Band bottom of a centred rectangular array of quantum dots with plane group c2mm

A particle in the infinite continuum has H = −∇²/(4π²) + V. The cell is spanned by perpendicular vectors of lengths 1 and 1.5, with the extra translation (1/2, 1/2). With centres in fractional coordinates, V = −4 in discs of radius 0.16 centred at (0, 0.3) and (0, 0.7); and V = 0 elsewhere. Bound its least energy E₀.

Bounds are rounded outwards (lower ones down, upper ones up), and each term in a sum's upper bound is rounded up. Percentage widths come from the printed numbers.

The discs fill f = 4×π×0.16²/1.5 ≈ 0.214466 of the cell. So ⟨V⟩ ≈ −0.85786, its variance is σ² ≈ 2.6955, and −4 ≤ E₀ ≤ −0.857. Wave vectors are listed in the reciprocal basis, so exp(2πi G·r) is periodic for integers G = (h, j) with h + j even, and |G|² = h² + (4/9)j². The ground state is periodic, and every wave but the constant has kinetic energy t = |G|² ≥ 13/9. Temple's bound fails, since 13/9 − 4 doesn't exceed ⟨V⟩. Capping all those t at 13/9 lowers H to 13/9 + V minus 13/9 times the projector on the constant. So E is a lower bound if 13/9 + V − E is positive, with harmonic mean at least 13/9. At E = −2.973 that mean is 1/(0.214466/(13/9 − 1.027) + 0.785534/(13/9 + 2.973)) ≈ 1.4460.

The Fourier coefficients are V(G) = V f F S, where F = 2J₁(x)/x at x = 2π|G| × radius, and S is the mean of exp(−2πi G·r) over the centres. Let w sum |V(G)|² over a set of equivalent G, so that by Parseval the w total σ². Off the constant, H ≥ t − 4, so by the Schur complement any E below −23/9 with Σ w/(t − 4 − E) ≤ ⟨V⟩ − E is a lower bound. Try E = −2.86, with F and w calculated from unrounded values:

G | count | t | x | F | S | w | w/(t − 1.14) ≤
(1, 1) | 4 | 13/9 | 1.21 | 0.828 | −0.309 | 0.19285 | 0.6335
(0, 2) | 2 | 16/9 | 1.34 | 0.792 | −0.809 | 0.6037 | 0.9466
(2, 0) | 2 | 4 | 2.01 | 0.573 | 1 | 0.4832 | 0.1690
(1, 3) | 4 | 5 | 2.25 | 0.488 | 0.809 | 0.4592 | 0.1190
(2, 2) | 4 | 52/9 | 2.42 | 0.428 | −0.809 | 0.3522 | 0.0760
(0, 4) | 2 | 64/9 | 2.68 | 0.334 | 0.309 | 0.0157 | 0.0027
(3, 1) | 4 | 85/9 | 3.09 | 0.197 | −0.309 | 0.0110 | 0.0014
(2, 4) | 4 | 100/9 | 3.35 | 0.119 | 0.309 | 0.00399 | 0.0005

The remaining 0.5737, or 21% of σ², has t ≥ 109/9 and adds at most 0.0523. The total, 2.0010, is under ⟨V⟩ − E ≥ 2.0021, so E₀ ≥ −2.86, which beats −2.973.

In real space, cut out a disc of radius 0.261 around each dot, with a free (Neumann) wall, which can only lower the energy. These don't overlap, and H ≥ 0 between them. At E = −2.092 the radial solution J₀(qr) has q ≈ 8.679, no node, and u′/u ≈ −8.177 at r = 0.16. The outer solution, with decay rate 9.088 and no slope at the wall, has the lower value −8.180 there. Joined, they make a positive u with Hu ≥ Eu, so E₀ ≥ −2.092, which is better than −2.86.

Now keep all waves below t = Λ, and write [g] for a function's matrix in them. Schur's bound subtracts ([V²] − [V]²)/(Λ − 4 − E) from [V]. Capping the kinetic energy at Λ replaces [V] by [1/(Λ + V − E)]⁻¹ − Λ + E, since a positive g is at least [1/g]⁻¹. Either way, E is a lower bound if t plus that matrix has no eigenvalue below E.

waves | Λ | Ritz (upper) | Schur | capped | width/(⟨V⟩ − E₀) | time
1 | 13/9 | −0.85 | −3.56 | −2.98 | 216% | 5 ms
7 | 4 | −1.26 | −2.63 | −2.16 | 91% | 4 ms
23 | 100/9 | −1.807 | −1.937 | −1.905 | 9.9% | 5 ms
69 | 277/9 | −1.835 | −1.860 | −1.858 | 2.3% | 12 ms
201 | 85 | −1.8430 | −1.8472 | −1.8471 | 0.42% | 74 ms
597 | 256 | −1.84400 | −1.84481 | −1.84480 | 0.081% | 0.9 s

So −1.84480 ≤ E₀ ≤ −1.84400. From 69 waves on, the width falls about as Λ^−1.6. The Ritz state has kinetic energy 0.92, and 69% of its weight in the discs, which fill 21%.

Second-order perturbation theory has Σw/t ≈ 0.1335 + 0.3396 + 0.1208 + 0.0918 + 0.0610 + 0.0022 + 0.0012 + 0.0004, plus at most 0.0474. Its energy, in [−1.656, −1.608], is provably too high.

At other strengths:

V scaled by | ⟨V⟩ | capped, one wave | E₀ from 201 waves
−1 | 0.858 | 0.238 | [0.4181, 0.4192]
0.25 | −0.214 | −0.378 | [−0.2689, −0.2686]
1 | −0.858 | −2.973 | [−1.8471, −1.8430]
4 | −3.431 | −14.889 | [−12.425, −12.389]